Boundary terms in a cluster bound for the t–J–V model on the Tasaki square lattice at n = 7/9

Spin-½ electrons move on an infinite two-dimensional lattice with sites A, B and C in each cell, and the operators c are projected so that no site is doubly occupied. Each cell's bonds, with the far end's cell offset in brackets, are of two types:
  α (base): A–A(1,0), A–A(0,1), with t = 1, J = 0.4
  β (teeth): A–B, A–C, B–A(1,0), C–A(0,1), with t = 1.4, J = 0.78
Coordination numbers are 8 for A, and 2 for B and C.

  H = Σ_bonds [−t T_ij + V n_i n_j + J(S_i·S_j − (1/4) n_i n_j)],

with T_ij = Σ_σ (c†_iσ c_jσ + h.c.), n_i = n_i↑ + n_i↓ and S_i the spin at i. Here V = 1. There are n = 7/9 electrons per site, or 7/3 per cell, and e is the ground-state energy per site.

Take the cluster A00 B00 C00 A01 B01 A10 A11, with sites numbered 1 to 7 in that order. Sites are named by position, so B10 is site B of cell (1,0). Which equalities between the means of equivalent operators raise its lower bound on e most, starting from equal weights?

Bounds are rounded outwards (lower ones down, upper ones up). Gaps and percentages come from the printed numbers.

Averaging a ground state over the lattice's symmetries keeps its energy and gives equivalent terms equal means. The equivalent sites are B ~ C. So if a cluster operator h has the same total coefficient, for each type of term, as one cell of H − μ Σ n_i, then 3e − (7/3)μ = ⟨h⟩, which is at least the lowest level λ of h over all sectors of particle number and Sᶻ. Each bound has its own best μ, and a cluster's means refer to a mixture of the lowest states of h with the right density. The cluster has the bonds α 14 16 47 67, β 12 13 26 34 45 57. Equal weights give
  h = −0.5(T_14 + T_16 + T_47 + T_67) − (14/15)(T_12 + T_13 + T_26 + T_34 + T_45 + T_57) + 0.2(S_1·S_4 + S_1·S_6 + S_4·S_7 + S_6·S_7) + 0.45(n_1 n_4 + n_1 n_6 + n_4 n_7 + n_6 n_7) + 0.52(S_1·S_2 + S_1·S_3 + S_2·S_6 + S_3·S_4 + S_4·S_5 + S_5·S_7) + (161/300)(n_1 n_2 + n_1 n_3 + n_2 n_6 + n_3 n_4 + n_4 n_5 + n_5 n_7) − μ[0.25(n_1 + n_4 + n_6 + n_7) + (2/3)(n_2 + n_3 + n_5)],
and e ≥ −0.7025 at μ ≈ 3.24. The largest sector has 210 states. Some of the means that should agree are (uncertified)
  T_14 0.193, T_16 0.692, T_67 0.174;
  S_1·S_4 −0.011, S_1·S_6 −0.086, S_6·S_7 −0.014;
  n_1 n_4 0.179, n_1 n_6 0.189, n_6 n_7 0.455;
  T_12 0.510, T_13 0.342, T_26 0.386;
  S_1·S_2 −0.191, S_1·S_3 −0.085, S_2·S_6 −0.408;
  n_1 n_2 0.330, n_1 n_3 0.382, n_2 n_6 0.568;
  n_1 0.458, n_6 0.698;
  n_2 0.866, n_3 0.901.

Upper bounds come from trial states. Uncorrelated sites, filled at random, have energy about 1.0123. A Fermi sea with one fixed spin direction on each site in a tripled cell (a net spin of 0.28 per site, densities that differ by up to 0.81 on equivalent sites) gives e ≤ −0.0459. Separate strips holding 8/9 of the bonds, in matrix-product states of bond dimension 120, give e ≤ −0.2295. A gap is the distance from a lower bound to −0.2295, relative to the energy 1.0123 + 0.2295 = 1.2418 gained over the uncorrelated sites.

If operators F and G are equivalent in the lattice, a multiple of F − G may be added to h, and the best one forces ⟨F⟩ = ⟨G⟩. Below, operators are averaged over the permutations generated by (1 4)(2 5)(6 7). We write S_ij = ½ c†_i σ c_j + h.c. (σ being the Pauli matrices). For the five types of operator whose means disagree most, among simple ones on up to three orbitals, imposing just the most violated relation gives
  n_2 T_16 − n_3 T_14, with mean 0.537: e ≥ −0.6617;
  T_16 − T_67, with mean 0.518: e ≥ −0.6647;
  n_3 T_16 − n_2 T_67, with mean 0.494: e ≥ −0.6653;
  n_2 T_47 − n_3 T_67, with mean 0.450: e ≥ −0.6664;
  n_6 T_47 − n_1 T_67, with mean 0.411: e ≥ −0.6490.
Each step below makes such trials and keeps the best, reoptimizing all coefficients. An arrow is a translation, and ~ another symmetry.
step | F | G | their sites | ⟨F⟩, ⟨G⟩ before | both after | lower bound | its rise as a share of the starting gap
1 | n_6 T_47 | n_1 T_67 | A10 A01 A11 ~ A00 A10 A11 | 0.509, 0.098 | 0.310 | −0.6490 | 11%
2 | n_2 T_67 | n_2 T_14 | B00 A10 A11 ~ B00 A00 A01 | 0.509, 0.328 | 0.449 | −0.6426 | 1.4%
3 | n_2 S_6·S_7 | n_3 S_1·S_6 | B00 A10 A11 ~ C00 A00 A10 | 0.003, −0.057 | −0.040 | −0.6354 | 1.5%
4 | S_1·S_2 | S_2·S_6 | A00 B00 ~ B00 A10 | −0.145, −0.294 | −0.211 | −0.6210 | 3.0%
5 | S_1·S_47 | S_6·S_47 | A00 A01 A11 ~ A10 A01 A11 | −0.024, −0.064 | −0.036 | −0.6180 | 0.6%
6 | S_3·S_16 | S_2·S_67 | C00 A00 A10 ~ B00 A10 A11 | 0.008, −0.042 | −0.017 | −0.6160 | 0.4%
7 | T_26 | T_12 | B00 A10 ~ A00 B00 | 0.386, 0.353 | 0.375 | −0.6147 | 0.3%
8 | n_1 T_67 | n_6 T_14 | A00 A10 A11 ~ A10 A00 A01 | 0.265, 0.236 | 0.258 | −0.6125 | 0.5%
9 | n_6 T_57 | n_1 T_45 | A10 B01 A11 ~ A00 A01 B01 | 0.270, 0.241 | 0.248 | −0.6104 | 0.4%

Steps 1, 2, 3, 5, 6, 8 and 9 bring in operators that h did not contain. Rounded to three decimals, the final certificate, at μ = 3.781, adds to h
  0.614(n_6 T_47 − n_1 T_67) − 0.113(n_2 T_67 − n_2 T_14) + 1.085(n_2 S_6·S_7 − n_3 S_1·S_6) + 0.64(S_1·S_2 − S_2·S_6) + 0.539(S_1·S_47 − S_6·S_47) + 0.256(S_3·S_16 − S_2·S_67) + 0.092(T_26 − T_12) + 0.707(n_1 T_67 − n_6 T_14) + 0.416(n_6 T_57 − n_1 T_45).
With 0, 1, 2, … electrons the lowest levels are about 0.00, −3.95, −7.43, −10.01, −10.654, −10.654, −10.654, −8.72. The proved minimum gives e ≥ [−10.6540 + 3.781 × 7/3]/3 ≥ −0.6106. A separate certificate, not shown, has less rounded coefficients, and its own minimum over all particle numbers gives −0.6104.

Optimizing the weights of H's terms imposes 14 relations and gives −0.6226. Whole families add to that:
family | more relations | lower bound | share of that gap closed
+ n_k S_i·S_j | 30 | −0.6026 | 5.1%
+ S_k·S_ij | 30 | −0.6066 | 4.1%
+ n_k T_ij | 30 | −0.6073 | 3.9%
+ n_k n_i n_j | 9 | −0.6098 | 3.3%
+ S_i·S_j | 2 | −0.6205 | 0.5%
+ n_i n_j | 2 | −0.6222 | 0.1%
+ T_ij | 2 | −0.6223 | 0.1%
+ the families on up to two orbitals together | 6 | −0.6202 | 0.6%
+ the families on up to three orbitals together | 105 | −0.5983 | 6.2%
The single families' largest mismatches at the optimized weights are n_1 S_6·S_7 −0.003 against n_6 S_4·S_7 −0.023; S_1·S_47 −0.027 against S_6·S_47 −0.067; n_6 T_47 0.291 against n_6 T_14 0.237; n_1 n_4 n_6 0.082 against n_1 n_6 n_7 0.065; S_3·S_6 0.059 against S_1·S_5 0.042; n_1 n_5 0.485 against n_2 n_7 0.481; T_15 −0.055 against T_27 −0.075.
The last row took 15 s from a warm start, and the nine chosen relations reach 88% of its gain over their starting point.

The gap 0.3688 of the best bound splits among the terms of H by the difference of their uncertified means:
term | coefficient per site | mean in the bound | in the best trial state | part of the gap
T_ij on α bonds | −2/3 | 0.454 | 0.275 | 0.119
S_i·S_j on α bonds | 4/15 | −0.034 | −0.014 | 0.005
n_i n_j on α bonds | 0.6 | 0.217 | 0.176 | −0.025
T_ij on β bonds | −28/15 | 0.369 | 0.262 | 0.200
S_i·S_j on β bonds | 1.04 | −0.207 | −0.097 | 0.114
n_i n_j on β bonds | 161/150 | 0.454 | 0.413 | −0.044

Result: −0.5983 ≤ e ≤ −0.2295, a gap of 30%. The lower bound comes from adding the families on up to three orbitals together, by a separate certificate that is not shown. The best mean-field energy found, −0.0459, is too high by 0.1836 to 0.5524.